Closed-form bounds for a benzenoid C₃₄H₂₀ hydrocarbon of eight rings in the Hubbard model

The molecule is C₃₄H₂₀, with the SMILES c1ccc2c(c1)ccc1ccc3c4ccc5c6ccccc6c6ccccc6c5c4ccc3c12. Its 34 carbons, numbered in that order, have one π orbital each, and the 41 bonds are 1–2–3–4–5–6, 7–8–…–34, 1–6, 4–34, 5–7, 9–34, 12–33, 13–30, 16–29, 17–22 and 23–28. The Hamiltonian is H = −t Σ hᵢⱼ + U Σ nᵢ↑nᵢ↓, where hᵢⱼ = Σσ (c†ᵢσ cⱼσ + h.c.) hops along a bond. Here t = 1 and U = 2.4, so energies are in units of t.

We bracket E₀, the lowest energy of this finite lattice model with 34 π electrons, from the bond graph and its spectrum. Working figures are rounded, while bounds come from interval arithmetic.

Bounds are rounded outwards (lower ones down, upper ones up), and working figures to the nearest. Gaps and percentages come from the printed bounds.

The graph is bipartite, with the 17 atoms 1, 3, 5, 8, 10, 12, 14, 16, 18, 20, 22, 24, 26, 28, 30, 32 and 34 on one sublattice and 17 on the other, so by Lieb's theorem the ground state has spin 0. Its adjacency matrix A has no zero eigenvalues, and the eigenvalues are ±x, where y = x² solves y¹⁷ − 41y¹⁶ + 758y¹⁵ − … − 3600 = 0. So x = 2.6083, 2.4818, 2.2234, 1.9722, 1.9277, 1.6758, 1.5035, 1.4142, 1.3180, 1.2904, 1.1540, 1.0829, 0.9144, 0.7517, 0.7251, 0.5758 and 0.5046. Dropping the repulsion gives E₀ ≥ −2Σx ≥ −48.248.

At half filling the repulsion equals 1.2Σ(nᵢ − 1)². Shared equally among each atom's bonds, it leaves 41 dimers, whose lowest states are singlets at w/2 − √(w²/4 + 4), with w the mean of 2.4/degree over the two ends.

degrees | bonds | w | energy ≥
2 and 2 | 13 | 6/5 | −1.4881
2 and 3 | 14 | 1 | −1.5616
3 and 3 | 14 | 4/5 | −1.6397

These add up to −64.1635, worse than dropping the repulsion. Give each atom all of its repulsion and half of each hop. Its d neighbours act as one orbital with hopping √d/2, so that star's lowest energy is 0.6 − √(0.36 + d). With 20 of degree 2 and 14 of degree 3, E₀ ≥ −20×0.9363 − 14×1.2331 = −35.9894.

Langer and Mattis's bound splits H − 20.4 by spin, into two copies of Tσ + 0.6Σsᵢ(nᵢσ − ½), where Tσ is one spin's hopping and sᵢ = 2nᵢ,−σ − 1 = ±1 is conserved. With s the diagonal matrix of those signs, each is at least −½tr√(A² + 0.36 − 0.6(As + sA)). Changing sign on one sublattice reverses only the last term, so by concavity it can be dropped:
E₀ ≥ 20.4 − tr√(A² + 0.36) ≈ 20.4 − 2(2.6764 + 2.5533 + 2.3029 + 2.0614 + 2.0189 + 1.7800 + 1.6188 + 1.5362 + 1.4481 + 1.4231 + 1.3007 + 1.2380 + 1.0937 + 0.9618 + 0.9412 + 0.8316 + 0.7840) = −32.7402, and the certified bound is E₀ ≥ −32.741.

For upper bounds, let the two spins fill the negative levels of −A with opposite staggered potentials ±Δ. At Δ = 0.3, with ω = √(x² + Δ²), each eigenvalue ±x contributes −x²/ω to the hopping energy and Δ/ω to the total staggered moment.

x | eigenvalues | ω | x²/ω | Δ/ω
2.6083 | 2 | 2.6255 | 2.5912 | 0.1143
2.4818 | 2 | 2.4999 | 2.4638 | 0.1200
2.2234 | 2 | 2.2435 | 2.2035 | 0.1337
1.9722 | 2 | 1.9949 | 1.9498 | 0.1504
1.9277 | 2 | 1.9509 | 1.9048 | 0.1538
1.6758 | 2 | 1.7024 | 1.6496 | 0.1762
1.5035 | 2 | 1.5331 | 1.4745 | 0.1957
1.4142 | 2 | 1.4457 | 1.3834 | 0.2075
1.3180 | 2 | 1.3517 | 1.2851 | 0.2219
1.2904 | 2 | 1.3248 | 1.2569 | 0.2264
1.1540 | 2 | 1.1924 | 1.1168 | 0.2516
1.0829 | 2 | 1.1237 | 1.0436 | 0.2670
0.9144 | 2 | 0.9624 | 0.8688 | 0.3117
0.7517 | 2 | 0.8094 | 0.6981 | 0.3706
0.7251 | 2 | 0.7847 | 0.6700 | 0.3823
0.5758 | 2 | 0.6493 | 0.5106 | 0.4620
0.5046 | 2 | 0.5870 | 0.4338 | 0.5111

The hopping energy is −47.0086, and the moment per atom is m = 0.25036. Each atom's double occupancy is (1 − mᵢ²)/4, and uneven moments only lower the total, so this spin-density wave's repulsion is at most 20.4(1 − m²) ≈ 19.1213, and E₀ ≤ −27.887. A self-consistent unrestricted determinant reaches −27.906, with |n↑ − n↓| = 0.34 (7, 8, 10, 31), 0.33 (32), 0.32 (6, 11, 14), 0.31 (3, 15), 0.29 (2), 0.28 (1, 24, 27), 0.27 (18, 21), 0.26 (25, 26, 34), 0.25 (19, 20, 29), 0.24 (12), 0.23 (9, 13, 16, 30, 33), 0.22 (4, 5), 0.21 (23) and 0.20 (17, 22, 28) on the atoms in brackets.

The free determinant Φ can also be mixed with Σ(nᵢ↑ − ½)(nᵢ↓ − ½)Φ. Φ's bond orders pᵢⱼ = (sign A)ᵢⱼ run from 0.435 on 22–23 to 0.765 on 7–8. Before rounding, they have Σp⁴ = 5.715 over all pairs and Σp³ = 8.907 over bonds. By Wick's theorem the new state has norm² v = (34 + 2×5.715)/16 = 2.839, and lies (48.248 + 2×8.907)/(4v) = 5.817 above Φ. This two-state mixture has about −27.848 + 2.9085 − √(2.9085² + 5.76v), and gives E₀ ≤ −29.920.

With the two-state mixture, −32.741 ≤ E₀ ≤ −29.920, a gap of 9.4% of that state's binding energy from separate atoms. Redoing the closed-form constructions at other U, with Δ retuned (to 0, the free determinant, for U ≤ 2), gives:

U | E₀ ≥ | ≤ spin-density wave | ≤ two-state mixture | gap to the best of these
0.5 | −44.232 | −43.997 | −44.117 | 0.26%
1 | −40.669 | −39.747 | −40.200 | 1.2%
2 | −34.737 | −31.247 | −32.790 | 5.9%
4 | −26.365 | −18.787 | −18.680 | 40%
8 | −17.156 | −10.005 | 8.871 | 71%
16 | −9.690 | −5.092 | 63.544 | 90%